Ground-state bootstrap of a soft mode with two components

On the whole of ℝ², with ħ = 1, H = ½(p_x² + p_y²) + V and
  V = 0.25(x² + y²) + 0.1(x² + y²)² + 0.5(x² + y²)³ + (x + y) − 2(x³ − 3xy²).
Bound the ground energy E₀ on both sides.

Bounds, including derived ones, are rounded outwards (lower ones down, upper ones up). Widths and growth factors come from the printed numbers.

Expanded, V = 0.5x⁶ + 1.5x⁴y² + 1.5x²y⁴ + 0.5y⁶ + 0.1x⁴ + 0.2x²y² + 0.1y⁴ − 2x³ + 6xy² + 0.25x² + 0.25y² + x + y. The partial derivatives of V are
  V_x = 3x⁵ + 6x³y² + 3xy⁴ + 0.4x³ + 0.4xy² − 6x² + 6y² + 0.5x + 1
  V_y = 3x⁴y + 6x²y³ + 3y⁵ + 0.4x²y + 0.4y³ + 12xy + 0.5y + 1
Stationarity, ⟨[H, O]⟩ = 0, gives
  O = xp_x: ⟨p_x²⟩ = 3⟨x⁶⟩ + 6⟨x⁴y²⟩ + 3⟨x²y⁴⟩ + 0.4⟨x⁴⟩ + 0.4⟨x²y²⟩ − 6⟨x³⟩ + 6⟨xy²⟩ + 0.5⟨x²⟩ + ⟨x⟩
  O = yp_y: ⟨p_y²⟩ = 3⟨x⁴y²⟩ + 6⟨x²y⁴⟩ + 3⟨y⁶⟩ + 0.4⟨x²y²⟩ + 0.4⟨y⁴⟩ + 12⟨xy²⟩ + 0.5⟨y²⟩ + ⟨y⟩
  O = p_x: 3⟨x⁵⟩ + 6⟨x³y²⟩ + 3⟨xy⁴⟩ + 0.4⟨x³⟩ + 0.4⟨xy²⟩ − 6⟨x²⟩ + 6⟨y²⟩ + 0.5⟨x⟩ + 1 = 0
  O = p_y: 3⟨x⁴y⟩ + 6⟨x²y³⟩ + 3⟨y⁵⟩ + 0.4⟨x²y⟩ + 0.4⟨y³⟩ + 12⟨xy⟩ + 0.5⟨y⟩ + 1 = 0
So E₀ = ⟨ε⟩, with ε = 2x⁶ + 6x⁴y² + 6x²y⁴ + 2y⁶ + 0.3x⁴ + 0.6x²y² + 0.3y⁴ − 5x³ + 15xy² + 0.5x² + 0.5y² + 1.5x + 1.5y.

Every state has ⟨O†O⟩ ≥ 0, and the ground state also has ⟨O†[H, O]⟩ ≥ 0, as O cannot lower its energy. For O = ∂_x + W, with a polynomial W, these are ⟨P⟩ ≥ 0 and ⟨N⟩ ≥ 0, where
  P = xV_x + W² − W_x, N = ½V_xx − 2WV_x + 0.5|∇W|², and likewise in the other variables.

From below:
  O = ∂_x + 0.55 + 1.3x − 0.33y − 1.3x² − 0.37xy + 0.97y² + 0.31x³ − 0.06x²y + 0.64xy² + 0.25y³: P₁ = 3.0961x⁶ − 0.0372x⁵y + 6.4004x⁴y² + 0.0782x³y³ + 3.3796x²y⁴ + 0.32xy⁵ + 0.0625y⁶ − 0.806x⁵ − 0.0734x⁴y − 1.0182x³y² − 1.24x²y³ + 1.0566xy⁴ + 0.485y⁵ + 2.896x⁴ + 0.6014x³y − 0.2815x²y² − 0.4902xy³ + 0.7759y⁴ − 9.039x³ − 0.17x²y + 9.4702xy² − 0.3652y³ − 0.17x² − 1.145xy + 0.5359y² + 5.03x + 0.007y − 0.9975
  O = ∂_y + 0.59 − 0.49x + 0.61y − 0.06x² + 1.4xy − 0.46y² + 0.18x³ + 0.79x²y + 0.45xy² + 0.68y³: P₂ = 0.0324x⁶ + 0.2844x⁵y + 3.7861x⁴y² + 0.9558x³y³ + 7.2769x²y⁴ + 0.612xy⁵ + 3.4624y⁶ − 0.0216x⁵ + 0.4092x⁴y + 1.9924x³y² + 0.4516x²y³ + 1.49xy⁴ − 0.6256y⁵ − 0.1728x⁴ − 0.7226x³y + 2.938x²y² − 1.4054xy³ + 1.4412y⁴ + 0.2712x³ − 0.513x²y + 14.6898xy² + 0.2412y³ − 0.6207x² + 0.1542xy − 1.7107y² − 1.9782x + 2.6398y − 0.2619
  ε − 0.5P₁ − 0.5P₂ = 0.43575x⁶ − 0.1236x⁵y + 0.90675x⁴y² − 0.517x³y³ + 0.67175x²y⁴ − 0.466xy⁵ + 0.23755y⁶ + 0.4138x⁵ − 0.1679x⁴y − 0.4871x³y² + 0.3942x²y³ − 1.2733xy⁴ + 0.0703y⁵ − 1.0616x⁴ + 0.0606x³y − 0.72825x²y² + 0.9478xy³ − 0.80855y⁴ − 0.6161x³ + 0.3415x²y + 2.92xy² + 0.062y³ + 0.89535x² + 0.4954xy + 1.0874y² − 0.0259x + 0.1766y + 0.6297
This is 0.59 plus a sum of squares, whose exact Gram matrix has size 10.
Hence E₀ ≥ 0.59.

Give weight 1 to x and y and weight 3 to each momentum. Both conditions, for all O up to a total weight, and stationarity, for products of two such O, form a semidefinite program in the moments. Its least and greatest ⟨H⟩ bound E₀, and its duals are checked exactly. The width between the bounds is relative to the zero-point energy, E₀ − min V ≈ 3.94.

constraints | free moments | lower | upper | width | seconds
⟨V⟩ with position moments only | 27 | −3.0752 | none | — | 0.02
weight 3, without ⟨O†[H, O]⟩ ≥ 0 | 24 | 0.62 | none | — | 0.03
weight 3 (12 operators) | 33 | 0.62 | 2.29 | 0.42 | 0.05
weight 4 (21 operators) | 60 | 0.841 | 1.09 | 0.063 | 0.2
weight 5 (33 operators) | 94 | 0.8608 | 0.930 | 0.018 | 0.9
weight 6 (51 operators) | 126 | 0.863425 | 0.8649 | 3.7×10⁻⁴ | 4
weight 7 (75 operators) | 177 | 0.86348118 | 0.8634836 | 6.1×10⁻⁷ | 14
weight 8 (105 operators) | 240 | 0.86348158 | 0.86348161 | 7.6×10⁻⁹ | 54

Trial states give E₀ ≤ 0.962 (Hartree product) and E₀ ≤ 0.86348159 (44 oscillator states a variable). The bootstrap's upper bound passes the first at weight 5.

With constraints left out at weight 5, each bound's distance from the opposite end of the best interval, [0.86348158, 0.86348159], grows by the factor in brackets:

restriction | lower | upper
momenta appear in no product | 0.849 (×5.4) | 2.00 (×17)
no O above weight 3 mixes variables | 0.813 (×19) | 1.68 (×12)
⟨O†[H, O]⟩ ≥ 0 only to weight 4, stationarity kept | 0.8569 (×2.5) | 0.97 (×1.6)
no O of weight 5 acts on x | 0.847 (×6.1) | 1.06 (×3.0)
no O of weight 5 acts on y | 0.847 (×6.1) | 1.04 (×2.7)

The same constraints bound other means. The further columns are uncertified.

mean of | certified at weight 5 | a loose optimum at weight 3, without ⟨O†[H, O]⟩ ≥ 0 | Hartree product state
x | [−0.352, −0.328] | −0.25 | −0.40
y | [−0.512, −0.459] | −0.25 | −0.51
x² | [0.301, 0.317] | 0.38 | 0.31
y² | [0.514, 0.544] | 0.54 | 0.53
xy | [0.196, 0.221] | 0.100 | 0.21
x⁴ | [0.205, 0.223] | 0.29 | 0.21
p_x² | [1.594, 1.658] | 1.38 | 1.77

The covariance of x and y is in [0.015, 0.071], so they are correlated. The variance of x is at least 0.177, so the dipole sum rule makes its polarizability at least 4 × 0.177² ≥ 0.125. The harmonic approximation min V + ½Σω, with min V ≈ −3.075 and ω ≈ 4.84, 5.00, gives 1.845, which is provably too high.